An electron in a hard sphere with an electric field and a magnetic field

In atomic units and without spin, H = ½(p + A)² + 30z, with A = 4(−y, x, 0), in the continuum ball r < 1, with ψ = 0 at its wall. Enclose E, the lowest level with L_z = 0. Levels are counted within that sector.

Bounds are rounded outwards (lower ones and floors down, upper ones up). Gaps come from the printed numbers.

Split off U = 30z + 8(x² + y²), which is at least −30 in the ball. The rest, including 4L_z, separates, and local energies bound its first levels:
level | orbital | at least | with U = −30
1 | 1s | 4.93 | −25.07
2 | 2p | 10.09 | −19.91
3 | 3d | 16.60 | −13.40
4 | 2s | 19.73 | −10.27
5 | 4f | 24.41 | −5.59
6 | 3p | 29.83 | −0.17
7 | 5g | 33.47 | 3.47
8 | 4d | 41.35 | 11.35
9 | 6h | 43.76 | 13.76

Try f = (1 − r)Y(0, 0), where Y(ℓ, m) are normalized spherical harmonics with Condon–Shortley signs.
  zY(0, 0) = r[(√3/3)Y(1, 0)], and ⟨r⟩ = 1/2.
  (x² + y²)Y(0, 0) = r²[(2/3)Y(0, 0) − (2√5/15)Y(2, 0)], and ⟨r²⟩ = 2/7.
With ⟨½p²⟩ = 5, E ≤ 5 + 32/21 ≤ 6.53, and the variance is 93.22. Temple's bound E ≥ ⟨H⟩ − variance/(ρ − ⟨H⟩) needs a floor ρ under level 2 but above ⟨H⟩, and −19.91 is too low.

To raise it, replace U by sU − 30(1 − s), so that every level rises with s. A floor ρ for one level then stays valid at larger s. There, each negative root of (H − ρ)v = μ(H − ρ)²v in a basis gives a floor ρ + 1/μ for one of the levels below (Lehmann). With 105 polynomials, and each s chosen beforehand from their Ritz values:
s | floor used | new floors, from level 1 | seconds, given the matrices
0.05 | 13.76 for level 9 | −23.54, −18.35, −11.81, −8.69, −3.99, 1.39, 5.08, 12.92 | 0.005
0.25 | 12.92 for level 8 | −18.18, −12.16, −5.52, −2.58, 2.38, 7.59, 11.50 | 0.004
0.35 | 11.50 for level 7 | −15.88, −9.16, −2.41, 0.37, 5.56, 10.69 | 0.006
0.5 | 10.69 for level 6 | −12.78, −4.86, 2.12, 4.72, 10.31 | 0.006
0.65 | 10.31 for level 5 | −9.98, −0.83, 6.40, 9.02 | 0.006
0.7 | 9.02 for level 4 | −9.10, 0.46, 7.75 | 0.006
0.95 | 7.75 for level 3 | −4.99, 6.52 | 0.005
With ρ = 6.52 as the floor for level 2, the single function f still gives nothing. Three orthogonal functions, each normalized, do better:
function | row of H | row of H² | coefficient
(1 − r)Y(0, 0) | 6.52, 9.26, −0.82 | 135.78, 170.51, 69.00 | 5
r(1 − r)Y(1, 0) | 9.26, 11.83, 10.00 | 170.51, 400.10, 311.64 | −3
r²(1 − r)Y(2, 0) | −0.82, 10.00, 19.94 | 69.00, 311.64, 780.76 | 1
That mixture has ⟨H⟩ ≈ −56.59/35 ≈ −1.62, ⟨H²⟩ ≈ 1481.02/35 ≈ 42.31 and variance 39.7, so −6.5 ≤ E ≤ −1.6.

Lehmann's lower bound is Temple's for the best mixture. Here it and Ritz's upper bound use polynomials in r, x, y and z that vanish at the wall, and Δ ≈ 11.9 is the distance to level 2.
degree | functions | Lehmann from 6.52 | Ritz | gap/Δ | seconds, given the matrices
1 | 1 | no bound | 6.53 | – | 0.004
2 | 3 | −7.9 | −0.8 | 0.60 | 0.004
3 | 6 | −5.2 | −3.2 | 0.17 | 0.004
4 | 10 | −4.45 | −3.96 | 0.041 | 0.004
5 | 15 | −4.29 | −4.16 | 0.011 | 0.005
7 | 28 | −4.2136 | −4.2080 | 4.7e-4 | 0.009
9 | 45 | −4.208556 | −4.208503 | 4.5e-6 | 0.007
11 | 66 | −4.20850630 | −4.20850608 | 1.8e-8 | 0.01
The first floor, −19.91, is below E itself.

The best function has ⟨z⟩ ≈ −0.520 (f has 0) and ⟨x² + y²⟩ ≈ 0.117 (f has 0.190), and its largest weights are 0.4349 on Y(1, 0), 0.3662 on Y(0, 0), 0.1618 on Y(2, 0), 0.0325 on Y(3, 0) and 0.0042 on Y(4, 0) (uncertified).

Scaling the applied fields:
factor | steps in s | level 2's floor before | after | lower | upper
0.1 | 1 | 7.09 | 10.10 | 4.7881 | 4.7882
0.3 | 2 | 1.09 | 10.08 | 3.7190 | 3.7191
0.7 | 5 | −10.91 | 9.17 | −0.3209 | −0.3208
1 | 7 | −19.91 | 6.52 | −4.2086 | −4.2085
1.3 | 8 | −28.91 | 5.64 | −8.5069 | −8.5068